Rydberg blockade on a king's graph with vacancies (52 atoms), at detuning Δ = 0

52 atoms sit on a square grid of spacing 1 (dots are empty):
  1  2  3  .  4  5  6  .
  .  7  8  9 10 11  . 12
 13 14  . 15 16 17 18 19
 20 21 22 23 24 25 26 27
 28 29  . 30 31 32  . 33
 34 35  . 36 37  . 38 39
 40  . 41 42 43 44  .  .
 45 46 47 48 49 50 51 52
A radius of 1.6 blockades 134 pairs. No such pair may be doubly excited. In units of half the Rabi frequency, H = −Σ σˣᵢ − Δk on the allowed configurations, where k counts excited atoms and Δ = 0. Bound the lowest energy E₀.

Bounds, including those on Hψ/ψ, ⟨k⟩ and the cliques' levels, are rounded outwards (lower ones down, upper ones up). Widths come from the printed bounds.

Keeping the blockade only inside the cliques {1,2,7}, {3,8,9}, {4,5,10,11}, {6,12}, {13,14,20,21}, {15,22,23}, {16,17,24,25}, {18,19,26,27}, {28,29,34,35}, {30,31,36,37}, {32}, {33,38,39}, {40,45,46}, {41,42,47,48}, {43,44,49,50}, {51,52} enlarges the space, which can only lower the energy. Each clique is then a superatom whose drive grows as √size, with lowest level −√4 = −2, −√3 > −1.733, −√2 > −1.415 and −√1 = −1, so E₀ ≥ −8×2 − 5×1.733 − 2×1.415 − 1 = −28.495. Keeping it inside the larger parts {1…26} and {27…52}, with 15,247 and 31,820 states, certified diagonalization gives E₀ ≥ −11.971 − 13.043 = −25.014.

Off-diagonal elements are ≤ 0, so E₀ ≥ min Hψ/ψ for any ψ > 0 (Barta). The N(k) configurations with k excitations leave at most F(k) atoms free to be excited. Take ψ = 0.56ᵏ. Then Hψ/ψ (last column) is lowest for an excited set that leaves the most free:
k | N | F | −k/0.56 − 0.56F ≥
0 | 1 | 52 | −29.12
1 | 52 | 50 | −29.79
2 | 1192 | 47 | −29.9
3 | 15,933 | 44 | −30
4 | 138,453 | 41 | −30.11
5 | 825,771 | 38 | −30.21
6 | 3,479,994 | 35 | −30.32
7 | 10,513,776 | 32 | −30.42
8 | 22,876,847 | 28 | −29.97
9 | 35,731,593 | 24 | −29.52
10 | 39,635,668 | 21 | −29.62
11 | 30,645,234 | 19 | −30.29
12 | 16,041,982 | 16 | −30.39
13 | 5,435,578 | 12 | −29.94
14 | 1,106,370 | 8 | −29.48
15 | 117,162 | 4 | −29.03
16 | 4464 | 0 | −28.58
So this ψ gives E₀ ≥ −30.42. From above, ψ = 0.5ᵏ weights the rows by N×0.25ᵏ, mostly k = 2 (2.0%), k = 3 (6.7%), k = 4 (14.6%), k = 5 (21.8%), k = 6 (22.9%), k = 7 (17.3%), k = 8 (9.4%), k = 9 (3.7%) and k = 10 (1.0%). The unrounded weights give ⟨k⟩ ≥ 5.713, so E₀ ≤ −(2/0.5)⟨k⟩ ≤ −22.85.

Now let ψ be any function of k. Barta gives E₀ ≥ −30.01 if every ratio r(k) = ψ(k+1)/ψ(k) has F(k)r(k) ≤ 30.01 − k/r(k−1). Rounding each down:
  r(0) = 30.01/52 → 0.5771
  r(1) = (30.01 − 1/0.5771)/50 → 0.5655
  r(2) = (30.01 − 2/0.5655)/47 → 0.5632
  r(3) = (30.01 − 3/0.5632)/44 → 0.5609
  then 0.558, 0.5539, 0.5479, 0.5385, 0.5412, 0.5575, 0.5748, 0.5722, 0.5648, 0.5827, 0.7479, 2.4884
and finally 30.01 − 16/2.4884 ≈ 24 ≥ 0. This is a tridiagonal eigenproblem with squared off-diagonals (k+1)F(k) = 52, 100, 141, 176, 205, 228, 245, 256, 252, 240, 231, 228, 208, 168, 120, 64. Rayleigh's upper bound replaces F(k) by its mean (k+1)N(k+1)/N(k), giving 52, 91.7, 120, 139, 149, 152, 148, 139, 127, 111, 93.6, 75.4, 57.3, 39.9, 23.8, 9.75.

Barta's and Rayleigh's bounds, each optimized separately, with parameters counted after symmetry and widths relative to the 22.87 that driving provably gains:
  ψ(k), from the two tridiagonal eigenvalues (16 parameters): [−30.01, −22.87], 31%
The larger parts do better from below, and narrow that to [−25.014, −22.87], 9.4%.

Elsewhere ψ(k) gives [−11.39, −10.11] at Δ = −4, [−51.00, −39.31] at Δ = 2 and [−323.17, −320.49] at Δ = 20. For large Δ the ends approach −16Δ − 64/Δ and −16Δ − 9.75/Δ.